A sum of squares for the ionic Hubbard model on two triangles that share a side

The operator cᵢσ removes an electron of spin σ, with nᵢσ = c†ᵢσcᵢσ and nᵢ = nᵢ↑ + nᵢ↓. Summing over both spins, over all sites and over the bonds 1–2, 1–3, 2–3, 2–4, 3–4, H = −Σ t(c†ᵢσcⱼσ + h.c.) + Σ U nᵢ↑nᵢ↓ + Σ ε nᵢ. There are N particles. Enclose the lowest eigenvalue E₀ for
  t = −1 on 2–3 and 1 elsewhere; U = 3; ε = 0 on sites 1, 4 and −1 elsewhere; N = 4

Bounds are rounded outwards (lower ones down, upper ones up). Unless stated otherwise, percentages come from the rounded numbers as printed.

The aim is to write the energy as a constant plus squares A†A, whose means cannot be negative. H is unchanged by complex conjugation, ↑ ↔ ↓ and the site permutations (1 4) and (2 3). Average the ground state over the group that these generate, and write ≃ between operators that then have equal means. Then H ≃ −4n₂↑ − 16c†₁↑c₂↑ + 4c†₂↑c₃↑ + 6n₁↑n₁↓ + 6n₂↑n₂↓. Take
  A₁ = 9c₁↑ − 9c₂↑ − 8c₃↑ + 6c₄↑ − 7n₃↓c₃↑ − 2n₄↓c₄↑
    A₁†A₁ = 81n₁↑ + 81n₂↑ + 64n₃↑ + 36n₄↑ + 161n₃↑n₃↓ − 20n₄↑n₄↓ − (81c†₁↑c₂↑ + 72c†₁↑c₃↑ − 54c†₁↑c₄↑ − 72c†₂↑c₃↑ + 54c†₂↑c₄↑ + 48c†₃↑c₄↑ + 63n₃↓c†₁↑c₃↑ − 63n₃↓c†₂↑c₃↑ + 42n₃↓c†₃↑c₄↑ + 18n₄↓c†₁↑c₄↑ − 18n₄↓c†₂↑c₄↑ − 16n₄↓c†₃↑c₄↑ − 14n₃↓n₄↓c†₃↑c₄↑ + h.c.) ≃ 117n₁↑ + 145n₂↑ − 510c†₁↑c₂↑ + 108c†₁↑c₄↑ + 144c†₂↑c₃↑ − 20n₁↑n₁↓ + 161n₂↑n₂↓ + 68n₁↑c†₁↓c₂↓ − 36n₁↑c†₁↓c₄↓ − 210n₂↑c†₁↓c₂↓ + 126n₂↑c†₂↓c₃↓ + 28n₁↑n₂↑c†₁↓c₂↓
  A₂ = 9c†₁↑ + 9c†₂↑ + 3c†₃↑ + 6c†₄↑ − 4n₁↓c†₁↑ − 4n₂↓c†₂↑
    A₂†A₂ = 207 − 81n₁↑ − 56n₁↓ − 81n₂↑ − 56n₂↓ − 9n₃↑ − 36n₄↑ + 56n₁↑n₁↓ + 56n₂↑n₂↓ − (81c†₁↑c₂↑ + 27c†₁↑c₃↑ + 54c†₁↑c₄↑ + 27c†₂↑c₃↑ + 54c†₂↑c₄↑ + 18c†₃↑c₄↑ − 36n₁↓c†₁↑c₂↑ − 12n₁↓c†₁↑c₃↑ − 24n₁↓c†₁↑c₄↑ − 36n₂↓c†₁↑c₂↑ − 12n₂↓c†₂↑c₃↑ − 24n₂↓c†₂↑c₄↑ + 16n₁↓n₂↓c†₁↑c₂↑ + h.c.) ≃ 207 − 173n₁↑ − 146n₂↑ − 360c†₁↑c₂↑ − 108c†₁↑c₄↑ − 54c†₂↑c₃↑ + 56n₁↑n₁↓ + 56n₂↑n₂↓ + 96n₁↑c†₁↓c₂↓ + 48n₁↑c†₁↓c₄↓ + 120n₂↑c†₁↓c₂↓ + 24n₂↑c†₂↓c₃↓ − 32n₁↑n₂↑c†₁↓c₂↓
  A₃ = c†₄↓c₂↓ − 4n₄↑n₄↓
    A₃†A₃ = n₂↓ − n₂↓n₄↓ + 16n₄↑n₄↓ − (4n₄↑c†₂↓c₄↓ + h.c.) ≃ n₂↑ + 16n₁↑n₁↓ − n₁↑n₂↑ − 8n₁↑c†₁↓c₂↓
  A₄ = 5c†₂↓c†₃↑ + 12c†₃↑c†₃↓ + 3c†₃↑c†₄↓ (a Q condition, as squares of pairs c†c† are called)
    A₄†A₄ = 178 − 25n₂↓ − 178n₃↑ − 144n₃↓ − 9n₄↓ + 25n₂↓n₃↑ + 144n₃↑n₃↓ + 9n₃↑n₄↓ + (60c†₂↓c₃↓ + 15c†₂↓c₄↓ − 36c†₃↓c₄↓ − 60n₃↑c†₂↓c₃↓ − 15n₃↑c†₂↓c₄↓ + 36n₃↑c†₃↓c₄↓ + h.c.) ≃ 178 − 9n₁↑ − 347n₂↑ − 42c†₁↑c₂↑ + 120c†₂↑c₃↑ + 9n₁↑n₂↓ + 144n₂↑n₂↓ + 25n₂↑n₃↓ + 72n₂↑c†₁↓c₂↓ − 30n₂↑c†₁↓c₃↓ − 120n₂↑c†₂↓c₃↓
  A₅ = 3c†₂↑c₂↓ + 5c†₂↑c₃↓ − 3c†₂↑c₄↓ (a G condition, as squares of one-body operators are called)
    A₅†A₅ = 9n₂↓ + 25n₃↓ + 9n₄↓ − 9n₂↑n₂↓ − 25n₂↑n₃↓ − 9n₂↑n₄↓ + (15c†₂↓c₃↓ − 9c†₂↓c₄↓ − 15c†₃↓c₄↓ − 15n₂↑c†₂↓c₃↓ + 9n₂↑c†₂↓c₄↓ + 15n₂↑c†₃↓c₄↓ + h.c.) ≃ 9n₁↑ + 34n₂↑ − 48c†₁↑c₂↑ + 30c†₂↑c₃↑ − 9n₁↑n₂↓ − 9n₂↑n₂↓ − 25n₂↑n₃↓ + 18n₂↑c†₁↓c₂↓ + 30n₂↑c†₁↓c₃↓ − 30n₂↑c†₂↓c₃↓
  (Σn − 4) ≃ −4 + 4n₁↑ + 4n₂↑, whose mean is 0
Let W = A₁†A₁ + A₂†A₂ + 20A₃†A₃ + A₄†A₄ + A₅†A₅ + 14(Σn − 4), and compare it with the energy term by term:
operator | coefficient in W | in 60H
c†₁↑c₂↑ | −510 − 360 − 42 − 48 = −960 | −960
c†₂↑c₃↑ | 144 − 54 + 120 + 30 = 240 | 240
n₁↑n₁↓ | −20 + 56 + 20·16 = 356 | 360
n₂↑n₂↓ | 161 + 56 + 144 − 9 = 352 | 360
n₂↑ | 145 − 146 + 20 − 347 + 34 + 14·4 = −238 | −240
n₁↑ | 117 − 173 − 9 + 9 + 14·4 = 0 | 0
c†₁↑c₄↑ | 108 − 108 = 0 | 0
n₂↑c†₁↓c₂↓ | −210 + 120 + 72 + 18 = 0 | 0
n₁↑c†₁↓c₄↓ | −36 + 48 = 12 | 0
n₂↑c†₂↓c₃↓ | 126 + 24 − 120 − 30 = 0 | 0
n₁↑c†₁↓c₂↓ | 68 + 96 + 20·(−8) = 4 | 0
n₁↑n₂↑c†₁↓c₂↓ | 28 − 32 = −4 | 0
n₁↑n₂↑ | 20·(−1) = −20 | 0
n₂↑n₃↓ | 25 − 25 = 0 | 0
n₂↑c†₁↓c₃↓ | −30 + 30 = 0 | 0
n₁↑n₂↓ | 9 − 9 = 0 | 0
1 | 207 + 178 + 14·(−4) = 329 | 0
So 60H ≃ W − 329 − 2n₂↑ + 4n₁↑n₁↓ + 20n₁↑n₂↑ + 8n₂↑n₂↓ − 4n₁↑c†₁↓c₂↓ − 12n₁↑c†₁↓c₄↓ + 4n₁↑n₂↑c†₁↓c₂↓. As ⟨W⟩ ≥ 0 and products of n's have means in [0, 1] and the other terms in [−½, ½], E₀ ≥ (−329 − 2 − 2 − 6 − 2)/60 = −341/60 ≥ −5.6834.

For an upper bound, fill the orthogonal orbitals (2, 4, −1, 2) and (2, −1, 4, 2) with both spins. Then γᵢⱼ = ⟨c†ᵢcⱼ⟩ for one spin is the sum of vᵢvⱼ/|v|² over the orbitals v, so γ₁₁ = γ₄₄ = 8/25, γ₂₂ = γ₃₃ = 17/25, γ₁₂ = γ₁₃ = γ₂₄ = γ₃₄ = 6/25, γ₂₃ = −8/25. By Wick's theorem, ⟨nᵢnⱼ⟩ = γᵢᵢγⱼⱼ − γᵢⱼ², without the last term for opposite spins, so ⟨n₁↑n₁↓⟩ = ⟨n₄↑n₄↓⟩ = 64/625, ⟨n₂↑n₂↓⟩ = ⟨n₃↑n₃↓⟩ = 289/625. This gives −16·(6/25) + 4·(−8/25) = −128/25 from the hopping, 6·(64/625) + 6·(289/625) = 2118/625 from the interaction and −4·(17/25) = −68/25 from the site terms. So ⟨H⟩ = −4.4512.

Hence −5.6834 ≤ E₀ ≤ −4.4512, a gap of 24% of the energy that the trial state gains by hopping (5.12). Numerically (uncertified) E₀ ≈ −4.9025, so the lower bound has 63% of the slack. Of the unrounded lower bound's slack in the ground state, in shares rounded to add up, the squares in turn hold 18%, 14%, 27%, 4%, 2%, and the leftover terms 35%.